The saturation field of the spin-1 Ising–Heisenberg trimerized chain with single-ion anisotropy

Each cell n ∈ ℤ has spins aₙ, bₙ and cₙ of length 1 (ħ = 1), and

H = H₀ − h Sᶻ_total, with H₀ = Σₙ [aₙ·bₙ + bₙ·cₙ − 0.5 cᶻₙaᶻₙ₊₁ − (aᶻₙ)² − (bᶻₙ)² − (cᶻₙ)²].

Bracket h_sat, the least h at which the polarized state is a ground state.

Bounds and percentage ranges are rounded outwards (lower ends down, upper ends up), but values after ≈ are rounded to the nearest. Excesses come from the printed numbers.

The polarized state has ⟨H₀⟩ = 2 × 1 − 0.5 × 1 − 3 × 1 = −1.5 per cell. A magnon (one spin lowered by a step) of momentum k costs an eigenvalue of h + T, where the Hermitian matrix T has

T_aa = 0.5, T_bb = −1, T_cc = 0.5, T_ab = 1, T_ac = 0, T_bc = 1.

At every k, det(h + T) = (h + 0.5)(h² − 0.5h − 2.5). The largest root in h is the same at every k (a flat band). Below it a magnon lowers the energy, so h_sat ≥ h₁ = (1 + √41)/4 ≈ 1.85078.

For each spin let ν = s − Sᶻ and β = S⁺/√(2s). Then, summing the quadratic form over sites, H = const + β†(h + T)β + V, with

V = Σₙ [ν(aₙ)ν(bₙ) + ν(bₙ)ν(cₙ) − 0.5 ν(cₙ)ν(aₙ₊₁) + (h − 1.5) ν(aₙ)(ν(aₙ) − 1)/2 + (h − 3) ν(bₙ)(ν(bₙ) − 1)/2 + (h − 1.5) ν(cₙ)(ν(cₙ) − 1)/2].

Magnons attract through ν(cₙ)ν(aₙ₊₁) and ν(bₙ)(ν(bₙ) − 1), so h₁ might not suffice.

N magnons that change H₀ by E prove h_sat ≥ −E/N. A site named twice is lowered twice. On Bloch sums of the magnon pairs a₁b₁, a₁c₁, b₁b₁ and b₁c₁ with momentum 0, H₀ changes by [[0.5, 1, 1, 0], [1, 1, 0, 1], [1, 0, −4, 1], [0, 1, 1, 0.5]], with lowest level at most −4.4376, so h_sat ≥ 2.2188, above h₁. Each row below limits the span from the first magnon to the last, in sites ordered a₁, b₁, c₁, a₂, …, which cramps the larger N.

N | greatest span | states | momentum | mean span | h_sat ≥ | above h₁?
2 | 48 | 147 | 0 | 0.1 | 2.23205 | yes
3 | 24 | 972 | 0 | 3.0 | 2.10651 | yes
4 | 12 | 1290 | 0 | 3.1 | 2.23259 | yes
5 | 8 | 1134 | 0 | 6.1 | 2.15765 | yes
6 | 6 | 648 | 0 | 6.0 | 2.15374 | yes

The four magnons favour b₁b₁b₂b₂ (79%), b₁b₁a₂b₂ (4.3%) and b₁c₁b₂b₂ (4.3%), with the rest spread over other configurations. A matrix-product state of bond dimension 8 has ⟨H₀⟩ ≤ −5.966280 and ⟨Sᶻ⟩ ≥ 0.999999 per cell, which gives h_sat ≥ (−1.5 + 5.966280)/(3 − 0.999999) ≥ 2.23313.

From above, H is the sum of the translates of

K = a₁·b₁ + b₁·c₁ − (1/2) [cᶻ₁aᶻ₂ + (aᶻ₁)² + (aᶻ₂)²] − (bᶻ₁)² − (cᶻ₁)² − h[(1/2) (aᶻ₁ + aᶻ₂) + bᶻ₁ + cᶻ₁],

whose polarized state lies below all its states with 1, 2, 3 and 4 magnons beyond h ≈ 2.586, 2.549, 1.543 and 1.252 respectively (no larger number needs more than the highest of these), so h_sat ≤ 2.586. Longer runs of sites, and added terms that cancel between translates, give these upper bounds:

best cluster tried of each length | equal shares | best terms added | excess over 2.23313 | time
a₁…a₂ | 2.586 | 2.23329 | 0.0072% | 0.07 s
a₁…b₂ | 3.299 | 2.23315 | 0.00090% | 0.2 s

So 2.23313 ≤ h_sat ≤ 2.23315, which exceeds h₁ by 20.6 to 20.7%. The lower bound comes from the matrix-product state, and the upper from the row a₁…b₂, by separate certificates that are not printed.

With coupling g on (aᶻₙ)² + (bᶻₙ)² + (cᶻₙ)², and 2, 3 and 4 magnons kept within spans of only 32, 16 and 10 sites, which can understate or hide their binding:

g | h₁ | reached at | from 2 to 4 magnons | best upper bound on a₁…c₂
−0.25 | (4 + √41)/4 ≈ 2.6008 | every k | 2.6073 (N = 3) | 2.6107
−0.5 | (3 + √41)/4 ≈ 2.3508 | every k | 2.3573 (N = 3) | 2.3607
−1.5 | (−1 + √41)/4 ≈ 1.3508 | every k | 2.1899 (N = 4) | 2.1903
−2 | (−3 + √41)/4 ≈ 0.8508 | every k | 2.1602 (N = 4) | 2.1604